The third electron miniband of a nonpolar ZnO/MgZnO superlattice with six layers in 8.5 nm

At zero in-plane momentum, an electron's envelope u(z) has H = −(d/dz) p (d/dz) + V, with p = (38.1/m) meV nm² for a relative mass m. These model layers repeat without end:

layer | material | d (nm) | V (meV) | m
1 | Mg0.3Zn0.7O | 0.8 | 420 | 0.3
2 | ZnO | 1.5 | 0 | 0.24
3 | Mg0.3Zn0.7O | 0.5 | 420 | 0.3
4 | ZnO | 2.5 | 0 | 0.24
5 | Mg0.3Zn0.7O | 1.2 | 420 | 0.3
6 | ZnO | 2 | 0 | 0.24

Enclose miniband 3 for all Bloch vectors, in meV.

All bounds are rounded outwards (lower ones down, upper ones up). Widths, gaps and percentages come from the printed bounds.

A free (Neumann) cut lets u jump, so it can only lower the levels. A hard (Dirichlet) one forces u = 0, and can only raise them. Neither leaves any dependence on the Bloch vector. Cutting all six interfaces leaves boxes with levels V + p(jπ/d)², from j = 0 if free and j = 1 if hard. Here p ≈ 127.0, 158.75, 127.0, 158.75, 127.0, 158.75 and pπ²/d² ≈ 1958, 696.4, 5014, 250.7, 870.4, 391.7. Rounded outwards, the free levels start 0, 0, 0, 250 and the hard ones 251, 392, 697, 1003.

Cutting through the middles of layers 1, 3 and 5 leaves three wells.

between layers | lowest free levels ≥ | lowest hard levels ≤
1 and 3 | 106.4, 561.6 | 320.5, 1303.0
3 and 5 | 69.7, 313.5 | 140.7, 564.8
5 and 1 | 100.9, 405.7 | 177.8, 715.5

Sorted, these put miniband 3 in [106.4, 320.5] and miniband 4 above 313.5, which doesn't separate them.

Each level is certified by a count. A layer's solution with end values u and w gives ⟨H − E⟩ = a(u² + w²) − 2buw, where q = √(|E − V|/p), a = pq cot qd and b = pq/sin qd (hyperbolic if E < V). Adding these forms gives an exact Schur complement, a cyclic matrix in which neighbouring interfaces couple by −b (the last by +b if u is antiperiodic). So the levels below E number Σ ⌊qd/π⌋, over layers with E > V, plus that matrix's negative pivots (Wittrick–Williams).

By Floquet theory the bottom of miniband 3 is the third periodic level. At E = 196.4, with p and q unrounded in the later columns:

layer | E − V | q | qd | a | b
1 | −223.6 | 1.3269 | 1.062 | 214.33 | 132.44
2 | 196.4 | 1.1123 | 1.668 | −17.29 | 177.42
3 | −223.6 | 1.3269 | 0.663 | 290.22 | 236.28
4 | 196.4 | 1.1123 | 2.781 | −467.84 | 500.05
5 | −223.6 | 1.3269 | 1.592 | 183.07 | 71.53
6 | 196.4 | 1.1123 | 2.225 | −135.28 | 222.44

From the interface before layer 1, the diagonal is 79.05, 197.04, 272.93, −177.62, −284.77, 47.79 and the corner entry −222.44. These rounded entries have pivots 79.1, −24.8, 1540, −214, 884, 1.4, of the same signs as the exact ones, so the count is 0 + 2 = 2 and the bottom is above 196.4.

The top of miniband 3 is the third antiperiodic level. At E = 215.1:

layer | E − V | q | qd | a | b
1 | −204.9 | 1.2702 | 1.016 | 209.96 | 134.40
2 | 215.1 | 1.1640 | 1.746 | −32.72 | 187.66
3 | −204.9 | 1.2702 | 0.635 | 287.27 | 237.70
4 | 215.1 | 1.1640 | 2.910 | −783.83 | 805.32
5 | −204.9 | 1.2702 | 1.524 | 177.38 | 73.76
6 | 215.1 | 1.1640 | 2.328 | −174.67 | 254.28

From the interface before layer 1, the diagonal is 35.29, 177.24, 254.55, −496.56, −606.45, 2.71 and the corner entry 254.28. These rounded entries have pivots 35.3, −335, 360, −654, 386, −1.3, of the same signs as the exact ones, so the count is 0 + 3 = 3 and the top is below 215.1.

Bisecting on the same count gives the levels for each choice of cut:

cut at | bottom ≥ | top ≤ | excess over the last row's width | time
every interface | 0 | 697 | 3657% | –
every barrier | 106.4 | 320.5 | 1054% | 0.4 s
middle of layer 1 only | 165.9 | 230.0 | 246% | 77 ms on average
middle of layer 2 only | 195 | 374 | 865% | –
middle of layer 3 only | 160.2 | 258.4 | 429% | –
middle of layer 4 only | 135 | 372 | 1178% | –
middle of layer 5 only | 196.35 | 215.04 | 0.75% | –
middle of layer 6 only | 138 | 383 | 1221% | –
no cut | 196.48 | 215.03 | – | 41 ms

The free cut in layer 3 loses about 36 at the bottom. Adding γu² just after it and subtracting γu² just before it changes nothing in the uncut crystal, but makes the bound 183.69 at γ = −100, 196.47 at γ = −210 and 164.23 at γ = −420 meV nm. These γ are chosen from the uncut crystal's edge state, as about half, once and twice its p(du/dz)/u ≈ −208 there.

With no cut, the bottom is also at most 196.49 and the top at least 215.02, so the width lies in [18.53, 18.55]. Miniband 2 ends in [134.94, 134.95], so the gap below lies in [61.53, 61.55]. Miniband 4 starts in [383.28, 383.29], so the gap above lies in [168.25, 168.27].